A donor with 15 nuclei, in a field

An electron spin 1/2 has H = 20 Sᶻ + Σ A S·I (model values, MHz) with 1 × ³¹P (I = 1/2, A = 12), 2 × ²⁹Si (I = 1/2, A = 4), 6 × ²⁹Si (I = 1/2, A = 3) and 6 × ²⁹Si (I = 1/2, A = 1). Bound the lowest energy E at M = Sᶻ + Σ Iᶻ = −6, 0 and 6.

Bounds are rounded outwards (lower ones down, upper ones up), and the pieces' minima and the coefficients in Hψ/ψ are rounded down. Gains and percentages come from the printed bounds.

A star of bonds has no sign problem, so by Perron–Frobenius each group's total spin K is maximal in the lowest state, K = (1/2, 1, 3, 3). Give each a piece A S·K + βSᶻ − μm, with m = Sᶻ + Kᶻ. These sum to H − μM if Σβ = 20 + 3μ, and then E ≥ μM + the sum of their minima. Their lower Breit–Rabi levels are −A/4 − μm − ½√(A²(K+½)² + 2Aβm + β²), or AK/2 ± β/2 − μm in the stretched states m = ±(K+½). With μ = 0, β = (14, 5, 1, 0) gives E ≥ −12.220 − 5.500 − 6.369 − 2.000 = −26.089 at every M.

Barta's bound is E ≥ min Hψ/ψ for any ψ > 0, with the off-diagonal elements made negative. View a group as 2K qubits with n up, and take ψ = Π zⁿ. To the diagonal energy, flip-flops add −Σ|A|z(2K − n)/2 with the electron up, and −Σ|A|n/(2z) with it down.

M = −6. The basis state Sᶻ = −1/2, Kᶻ = (1/2, 0, −3, −3) gives E ≤ −(20 + 12×1/2 − 3×3 − 1×3)/2 = −7. With μ = −4.3 the minima are:
  A = 12, β = −1, at m = 0: −3 − ½√(12² + 1²) ≥ −9.021
  A = 4, β = 2, at m = −1/2: −1 − 2.15 − ½√(6² − 8 + 2²) ≥ −5.979
  A = 3, β = 7, at m = −5/2: −0.75 − 10.75 − ½√(10.5² − 105 + 7²) ≥ −15.183
  A = 1, β = −0.9, at m = −7/2 (stretched): 1.5 + 0.45 − 15.05 ≥ −13.100
So E ≥ −9.021 − 5.979 − 15.183 − 13.100 + 25.8 = −17.483. With z = (1.3, 0.61, 0.4, 0.11), Hψ/ψ is at least:
  electron up, Σn = 1: −15.17 + 13.8n₁ + 3.22n₂ + 2.1n₃ + 0.555n₄, least at (0, 0, 0, 1): −14.615
  electron down, Σn = 2: 1 − 10.616n₁ − 5.279n₂ − 5.25n₃ − 5.046n₄, least at (1, 1, 0, 0): −14.895
So E ≥ −14.895 by Barta. Diagonalizing 13 states certifies [−12.1336, −12.1335], with ⟨Kᶻ⟩ ≈ (0.12, −0.59, −2.40, −2.95).

M = 0. The basis state Sᶻ = −1/2, Kᶻ = (1/2, 1, 2, −3) gives E ≤ −(20 + 12×1/2 + 4×1 + 3×2 − 1×3)/2 = −16.5. With μ = −0.6 the minima are:
  A = 12, β = 7.2, at m = 0: −3 − ½√(12² + 7.2²) ≥ −9.998
  A = 4, β = 2, at m = 1/2: −1 + 0.3 − ½√(6² + 8 + 2²) ≥ −4.165
  A = 3, β = 5, at m = 1/2: −0.75 + 0.3 − ½√(10.5² + 15 + 5²) ≥ −6.579
  A = 1, β = 4, at m = −5/2: −0.25 − 1.5 − ½√(3.5² − 20 + 4²) ≥ −3.187
So E ≥ −9.998 − 4.165 − 6.579 − 3.187 = −23.929. With z = (1.7, 1.7, 1.7, 1), Hψ/ψ is at least:
  electron up, Σn = 7: −36.3 + 16.2n₁ + 5.4n₂ + 4.05n₃ + n₄, least at (0, 0, 1, 6): −26.25
  electron down, Σn = 8: 1 − 9.53n₁ − 3.177n₂ − 2.383n₃ − n₄, least at (1, 2, 5, 0): −26.799
So E ≥ −26.799 by Barta. Diagonalizing 74 states certifies [−19.013, −19.012], with ⟨Kᶻ⟩ ≈ (0.42, 0.79, 1.95, −2.74).

M = 6. The basis state Sᶻ = −1/2, Kᶻ = (1/2, 1, 3, 2) gives E ≤ −(20 + 12×1/2 + 4×1 + 3×3 + 1×2)/2 = −20.5. With μ = −0.1 the minima are:
  A = 12, β = 13.7, at m = 0: −3 − ½√(12² + 13.7²) ≥ −12.107
  A = 4, β = 4.4, at m = 1/2: −1 + 0.05 − ½√(6² + 17.6 + 4.4²) ≥ −5.221
  A = 3, β = 0.8, at m = 5/2: −0.75 + 0.25 − ½√(10.5² + 12 + 0.8²) ≥ −6.043
  A = 1, β = 0.8, at m = 3/2: −0.25 + 0.15 − ½√(3.5² + 2.4 + 0.8²) ≥ −2.056
So E ≥ −12.107 − 5.221 − 6.043 − 2.056 − 0.6 = −26.027. With z = (3.4, 8, 11, 35), Hψ/ψ is at least:
  electron up, Σn = 13: −257.4 + 26.4n₁ + 18n₂ + 18n₃ + 18n₄, least at (0, 2, 6, 5): −23.4
  electron down, Σn = 14: 1 − 7.765n₁ − 2.25n₂ − 1.637n₃ − 0.515n₄, least at (1, 2, 6, 5): −23.662
So E ≥ −23.662 by Barta. Diagonalizing 13 states certifies [−22.11398, −22.11397], with ⟨Kᶻ⟩ ≈ (0.47, 0.98, 2.94, 2.06).

Each bound's distance from the upper end of E's enclosure, relative to that end's gain below the basis state. The last two bounds optimize a log ψ that is quadratic in the n's:
M | gain | pieces | Barta | quadratic, lower | quadratic, upper
−6 | 5.1335 | 104% | 54% | −12.1336 (<0.01%) | −12.1335 (<0.01%)
0 | 2.512 | 196% | 310% | −19.27 (10%) | −19.000 (0.48%)
6 | 1.61397 | 242% | 95.9% | −22.11398 (<0.01%) | −22.11397 (<0.01%)